The order of the low levels of Li₂H⁵⁺ (isosceles triangle with apex angle 120°, R = 2 bohr)

Two electrons move in the continuum around fixed nuclei: Li(1) and H are each a distance R from Li(2), at an angle of 120°, where R = 2. In atomic units Ĥ = h₁ + h₂ + 1/r₁₂, with h = −∇²/2 − 3/r_Li(1) − 3/r_Li(2) − 1/r_H. Energies omit the nuclear repulsion, 3/2 + 9/2 + 3/3.464 ≈ 6.866. The point group is Cs, with Li(1) at (1.31, 0, 0), Li(2) at (−0.65, −0.38, 0) and H at (−1.96, 1.13, 0). Levels are numbered 1¹A′, 2¹A′, … in each sector. How much of their order can be proved?

Bounds are rounded outwards (lower ones down, upper ones up). Gaps come from the printed numbers.

The states of h below −1.52 are counted by the eigenvalues above 1 of its Birman–Schwinger kernel. Expanding that in 1518 Sturmians, with a bound on the rest, shows that eigenvalue number 19 is at most 0.985, so there are only 18: 13×a′ + 5×a″. Gaussian orbitals |i⟩ approximate those, and 10×a′ + 4×a″ more allow for correlation. Bounds on their residuals prove h ≥ Σ eᵢ|i⟩⟨i| − 1.52(1 − P), where P projects on all 32. These are the main ones used below, with their radius about the centre of charge, their mean inverse distance from each kind of centre (which shows where they sit) and their e:

orbital | √⟨r²⟩ | ⟨1/r_Li(1)⟩ | ⟨1/r_Li(2)⟩ | ⟨1/r_H⟩ | e
1a′ | 0.983 | 0.82 | 2.63 | 0.47 | −6.560
2a′ | 1.35 | 2.69 | 0.88 | 0.32 | −6.285
3a′ | 1.31 | 0.86 | 0.93 | 0.45 | −3.214
4a′ | 1.67 | 0.58 | 0.79 | 0.67 | −3.161
1a″ | 1.6 | 0.64 | 0.75 | 0.39 | −3.048

Without repulsion a configuration has its bare energy, the sum of its e. A state with an electron outside P is only known to lie above −6.560 − 1.52 = −8.080, a ceiling on every bound from these orbitals. Bazley's projection restores part of the repulsion: by Cauchy–Schwarz, 1/r₁₂ is at least the operator that is (Q r₁₂ Q)⁻¹ on a set Q of configurations and 0 elsewhere, so that replacement lowers every level. Here Q holds all 1024 products, and the true Ĥ in the same space gives upper bounds (18 s). Each gap is relative to the level's distance below the one-electron ion at −6.545.

level | leading configuration (uncertified) | its bare energy | lower | upper | gap
1¹A′ | 1a′ 2a′ 49% | −6.560 − 6.285 = −12.845 | −12.365 | −12.327 | 0.66%
1³A′ | 1a′ 2a′ over 99% | −6.560 − 6.285 = −12.845 | −12.331 | −12.296 | 0.61%
2¹A′ | (1a′)² 59% | −6.560 − 6.560 = −13.120 | −11.445 | −11.266 | 3.8%
3¹A′ | (2a′)² 80% | −6.285 − 6.285 = −12.570 | −11.054 | −10.870 | 4.3%
2³A′ | 1a′ 4a′ 52% | −6.560 − 3.161 = −9.721 | −9.150 | −9.126 | 0.93%
4¹A′ | 1a′ 4a′ 51% | −6.560 − 3.161 = −9.721 | −9.109 | −9.080 | 1.1%
3³A′ | 1a′ 3a′ 66% | −6.560 − 3.214 = −9.774 | −9.060 | −9.028 | 1.3%
1³A″ | 1a′ 1a″ 94% | −6.560 − 3.048 = −9.608 | −8.996 | −8.971 | 1.0%

The same calculation puts every other level at −8.963 or above, so exactly 4·1 + 4·3 = 16 states lie lower, counting each level's spin and spatial degeneracy. The proved order is {1¹A′, 1³A′} < 2¹A′ < 3¹A′ < 2³A′ < 4¹A′ < 3³A′ < 1³A″, with overlapping enclosures in braces. Repulsion puts 1³A′ below 2¹A′, although 1a′ 2a′ starts 0.275 above (1a′)².

Separate Temple–Lehmann bounds with correlated Gaussians narrow 1¹A′ to [−12.328070, −12.3280233], 1³A′ to [−12.2967382, −12.2967259], 2¹A′ to [−11.278887, −11.278804], 3¹A′ to [−10.88314, −10.88301] and 1³A″ to [−8.98014, −8.97283]. That sharpens the order to 1¹A′ < 1³A′ < 2¹A′ < 3¹A′ < 2³A′ < 4¹A′ < 3³A′ < 1³A″.

Where one configuration makes up at least half of both a triplet and a singlet of the same symmetry, the best of these enclosures test Hund's rule. The means are those of the pure configuration in each spin:

configuration | levels | ⟨r₁₂⟩ | ⟨1/r₁₂⟩ | singlet − triplet | lower level
1a′ 4a′ | 2³A′, 4¹A′ | 1.74, 1.64 | 0.687, 0.804 | [0.017, 0.070] | triplet